Frustration among 13 commuting Pauli strings on six qubits

Each site has a spin ½ with Pauli matrices X, Y, Z, and a string is a product of these. Using the relations among its commuting terms, find the lowest eigenvalue E₀ of
  (a) H = −2Z₁Z₂ − Z₁X₃X₆ − Z₁Y₄Y₅ − 2Z₂X₃X₆ + 2Z₂Y₄Y₅ − X₃Z₄X₅ − 2Y₃Y₄Z₆ − 2Z₃Y₅Y₆ + 2X₄Z₅X₆ − 2Y₁Y₂Z₃X₄ − 2Z₁Z₃Y₄Y₆ − Y₃Z₄Z₅Y₆ − 2Z₃X₄X₅Z₆
  (b) H = Y₁X₂ − X₂Y₄Y₅ + Z₃X₄X₅ − X₃Y₅X₆ + Z₄Z₅Y₆ − Z₁Y₂Y₃Z₅ − X₁Z₂Y₃Z₅ − X₁Z₂X₄X₆ + Z₁Z₂X₅Z₆ + X₁Y₂X₅Z₆ − Y₁X₃Y₄X₆ − Y₁Y₃Y₅Z₆ − Z₃Y₄Y₅Y₆
  (c) H = −X₁Z₂ − X₁Z₃X₆ + X₁Y₄Y₅ − Z₂Z₃X₆ − Y₃Y₄Z₆ − X₃Y₅Y₆ − X₄Z₅X₆ − Y₁Y₂X₃X₄ − Z₁X₂X₃X₄ − Z₁Y₂Y₃Z₅ + Z₁X₂X₅Z₆ − Z₂Y₃Y₅Z₆ − Z₃Y₄Y₅X₆
  (d) H = 5Z₁X₂ − 5Z₁Z₃X₆ − 5Z₁Y₄Y₅ + 5X₂Y₄Y₅ + 4X₃Y₅Y₆ − 3Z₄Z₅X₆ + 5X₁Y₂Y₃Z₅ + 2Y₁Z₂Y₃Z₅ + 2Y₁Z₂X₄Y₆ − 2X₁Z₂X₅Z₆ − 4X₂Z₃Z₄Z₅ − 3X₂X₃Y₄Y₆ − 3X₂Y₃Y₅Z₆

(a) Give each string the sign that H favours: g₁ = Z₁Z₂, g₂ = Z₁X₃X₆, g₃ = Z₁Y₄Y₅, g₄ = Z₂X₃X₆, g₅ = −Z₂Y₄Y₅, g₆ = X₃Z₄X₅, g₇ = Y₃Y₄Z₆, g₈ = Z₃Y₅Y₆, g₉ = −X₄Z₅X₆, g₁₀ = Y₁Y₂Z₃X₄, g₁₁ = Z₁Z₃Y₄Y₆, g₁₂ = Y₃Z₄Z₅Y₆, g₁₃ = Z₃X₄X₅Z₆. With the projectors uₖ = (1 − gₖ)/2,
  H = −22 + 4u₁ + 2u₂ + 2u₃ + 4u₄ + 4u₅ + 2u₆ + 4u₇ + 4u₈ + 4u₉ + 4u₁₀ + 4u₁₁ + 2u₁₂ + 4u₁₃.

Where a product is −1, at least one factor is −1. Among the frustrated products are
  g₁g₃g₅ = (Z₂Y₄Y₅)(−Z₂Y₄Y₅) = −1, so u₁ + u₃ + u₅ ≥ 1
  g₇g₉g₁₂ = (−Y₃Z₄Z₅Y₆)(Y₃Z₄Z₅Y₆) = −1, so u₇ + u₉ + u₁₂ ≥ 1
  g₈g₉g₁₃ = (−Z₃X₄X₅Z₆)(Z₃X₄X₅Z₆) = −1, so u₈ + u₉ + u₁₃ ≥ 1
  g₄g₅g₇g₈ = (−X₃Y₄Y₅X₆)(Y₃Y₄Z₆)(Z₃Y₅Y₆) = (−Z₃Y₅Y₆)(Z₃Y₅Y₆) = −1, so u₄ + u₅ + u₇ + u₈ ≥ 1
With weights 2, 2, 2 and 2 they add up to 2u₁ + 2u₃ + 2u₄ + 4u₅ + 4u₇ + 4u₈ + 4u₉ + 2u₁₂ + 2u₁₃ ≥ 8. No coefficient exceeds H's, so E₀ ≥ −22 + 8 = −14.

The strings g₁, g₂, g₃, g₆, g₇ and g₁₀ are independent, so some state has g₁ = g₂ = g₃ = g₆ = g₇ = g₁₀ = 1. In it
  g₄ = g₁g₂ = 1
  g₅ = −g₁g₃ = −1
  g₈ = g₂g₃g₇ = 1
  g₉ = −g₂g₃g₆ = −1
  g₁₁ = g₂g₇ = 1
  g₁₂ = g₂g₃g₆g₇ = 1
  g₁₃ = g₆g₇ = 1
It pays for g₅ and g₉, and has energy −22 + 4 + 4 = −14. The bounds meet, so E₀ = −14.

(b) Let g₁ = −Y₁X₂, g₂ = X₂Y₄Y₅, g₃ = −Z₃X₄X₅, g₄ = X₃Y₅X₆, g₅ = −Z₄Z₅Y₆, g₆ = Z₁Y₂Y₃Z₅, g₇ = X₁Z₂Y₃Z₅, g₈ = X₁Z₂X₄X₆, g₉ = −Z₁Z₂X₅Z₆, g₁₀ = −X₁Y₂X₅Z₆, g₁₁ = Y₁X₃Y₄X₆, g₁₂ = Y₁Y₃Y₅Z₆, g₁₃ = Z₃Y₄Y₅Y₆. Then
  H = −13 + 2u₁ + 2u₂ + 2u₃ + 2u₄ + 2u₅ + 2u₆ + 2u₇ + 2u₈ + 2u₉ + 2u₁₀ + 2u₁₁ + 2u₁₂ + 2u₁₃.

Among the frustrated products are
  g₃g₅g₁₃ = (−Z₃Y₄Y₅Y₆)(Z₃Y₄Y₅Y₆) = −1, so u₃ + u₅ + u₁₃ ≥ 1
  g₇g₉g₁₂ = (−Y₁Y₃Y₅Z₆)(Y₁Y₃Y₅Z₆) = −1, so u₇ + u₉ + u₁₂ ≥ 1
  g₁g₂g₄g₁₁ = (−Y₁Y₄Y₅)(X₃Y₅X₆)(Y₁X₃Y₄X₆) = (−Y₁X₃Y₄X₆)(Y₁X₃Y₄X₆) = −1, so u₁ + u₂ + u₄ + u₁₁ ≥ 1
With weights 2, 2 and 2 they add up to 2u₁ + 2u₂ + 2u₃ + 2u₄ + 2u₅ + 2u₇ + 2u₉ + 2u₁₁ + 2u₁₂ + 2u₁₃ ≥ 6, so E₀ ≥ −13 + 6 = −7.

The strings g₁, g₂, g₃, g₄, g₅ and g₆ are independent, so some state has g₁ = g₂ = g₃ = g₄ = g₅ = g₆ = 1. In it
  g₇ = g₁g₆ = 1
  g₈ = g₁g₃g₄g₆ = 1
  g₉ = −g₂g₃g₄g₅g₆ = −1
  g₁₀ = g₁g₂g₃g₄g₅g₆ = 1
  g₁₁ = −g₁g₂g₄ = −1
  g₁₂ = g₁g₂g₃g₄g₅ = 1
  g₁₃ = −g₃g₅ = −1
It pays for g₉, g₁₁ and g₁₃, and has energy −13 + 2 + 2 + 2 = −7. The bounds meet, so E₀ = −7.

(c) Let g₁ = X₁Z₂, g₂ = X₁Z₃X₆, g₃ = −X₁Y₄Y₅, g₄ = Z₂Z₃X₆, g₅ = Y₃Y₄Z₆, g₆ = X₃Y₅Y₆, g₇ = X₄Z₅X₆, g₈ = Y₁Y₂X₃X₄, g₉ = Z₁X₂X₃X₄, g₁₀ = Z₁Y₂Y₃Z₅, g₁₁ = −Z₁X₂X₅Z₆, g₁₂ = Z₂Y₃Y₅Z₆, g₁₃ = Z₃Y₄Y₅X₆. Then
  H = −13 + 2u₁ + 2u₂ + 2u₃ + 2u₄ + 2u₅ + 2u₆ + 2u₇ + 2u₈ + 2u₉ + 2u₁₀ + 2u₁₁ + 2u₁₂ + 2u₁₃.

Among the frustrated products are
  g₂g₃g₁₃ = (−Z₃Y₄Y₅X₆)(Z₃Y₄Y₅X₆) = −1, so u₂ + u₃ + u₁₃ ≥ 1
  g₄g₆g₁₂ = (−Z₂Y₃Y₅Z₆)(Z₂Y₃Y₅Z₆) = −1, so u₄ + u₆ + u₁₂ ≥ 1
  g₁₀g₁₁g₁₂ = (−Z₂Y₃Y₅Z₆)(Z₂Y₃Y₅Z₆) = −1, so u₁₀ + u₁₁ + u₁₂ ≥ 1
  g₄g₇g₉g₁₀ = (Z₂Z₃X₄Z₅)(Z₁X₂X₃X₄)(Z₁Y₂Y₃Z₅) = (−Z₁Y₂Y₃Z₅)(Z₁Y₂Y₃Z₅) = −1, so u₄ + u₇ + u₉ + u₁₀ ≥ 1
  g₆g₇g₉g₁₁ = (X₃X₄X₅Z₆)(Z₁X₂X₃X₄)(−Z₁X₂X₅Z₆) = (Z₁X₂X₅Z₆)(−Z₁X₂X₅Z₆) = −1, so u₆ + u₇ + u₉ + u₁₁ ≥ 1
With weights 2, 1, 1, 1 and 1 they add up to 2u₂ + 2u₃ + 2u₄ + 2u₆ + 2u₇ + 2u₉ + 2u₁₀ + 2u₁₁ + 2u₁₂ + 2u₁₃ ≥ 6, so E₀ ≥ −13 + 6 = −7.

The strings g₁, g₂, g₃, g₅, g₇ and g₈ are independent, so some state has g₁ = g₂ = g₃ = g₅ = g₈ = 1, g₇ = −1. In it
  g₄ = g₁g₂ = 1
  g₆ = g₂g₃g₅ = 1
  g₉ = g₁g₈ = 1
  g₁₀ = −g₂g₇g₈ = 1
  g₁₁ = −g₁g₂g₃g₅g₇g₈ = 1
  g₁₂ = −g₁g₃g₅ = −1
  g₁₃ = −g₂g₃ = −1
It pays for g₇, g₁₂ and g₁₃, and has energy −13 + 2 + 2 + 2 = −7. The bounds meet, so E₀ = −7.

(d) Let g₁ = −Z₁X₂, g₂ = Z₁Z₃X₆, g₃ = Z₁Y₄Y₅, g₄ = −X₂Y₄Y₅, g₅ = −X₃Y₅Y₆, g₆ = Z₄Z₅X₆, g₇ = −X₁Y₂Y₃Z₅, g₈ = −Y₁Z₂Y₃Z₅, g₉ = −Y₁Z₂X₄Y₆, g₁₀ = X₁Z₂X₅Z₆, g₁₁ = X₂Z₃Z₄Z₅, g₁₂ = X₂X₃Y₄Y₆, g₁₃ = X₂Y₃Y₅Z₆. Then
  H = −48 + 10u₁ + 10u₂ + 10u₃ + 10u₄ + 8u₅ + 6u₆ + 10u₇ + 4u₈ + 4u₉ + 4u₁₀ + 8u₁₁ + 6u₁₂ + 6u₁₃.

Among the frustrated products are
  g₂g₃g₁₂g₁₃ = (Z₃Y₄Y₅X₆)(X₂X₃Y₄Y₆)(X₂Y₃Y₅Z₆) = (−X₂Y₃Y₅Z₆)(X₂Y₃Y₅Z₆) = −1, so u₂ + u₃ + u₁₂ + u₁₃ ≥ 1
  g₂g₅g₈g₁₀ = (Z₁Y₃Y₅Z₆)(−Y₁Z₂Y₃Z₅)(X₁Z₂X₅Z₆) = (−X₁Z₂X₅Z₆)(X₁Z₂X₅Z₆) = −1, so u₂ + u₅ + u₈ + u₁₀ ≥ 1
With weights 6 and 4 they add up to 10u₂ + 6u₃ + 4u₅ + 4u₈ + 4u₁₀ + 6u₁₂ + 6u₁₃ ≥ 10, so E₀ ≥ −48 + 10 = −38.

The strings g₁, g₂, g₃, g₅, g₆ and g₇ are independent, so some state has g₁ = g₃ = g₅ = g₆ = g₇ = 1, g₂ = −1. In it
  g₄ = g₁g₃ = 1
  g₈ = g₁g₇ = 1
  g₉ = −g₁g₂g₃g₅g₆g₇ = 1
  g₁₀ = −g₁g₂g₅g₇ = 1
  g₁₁ = −g₁g₂g₆ = 1
  g₁₂ = g₁g₃g₅ = 1
  g₁₃ = −g₁g₂g₅ = 1
It pays for g₂, and has energy −48 + 10 = −38. The bounds meet, so E₀ = −38.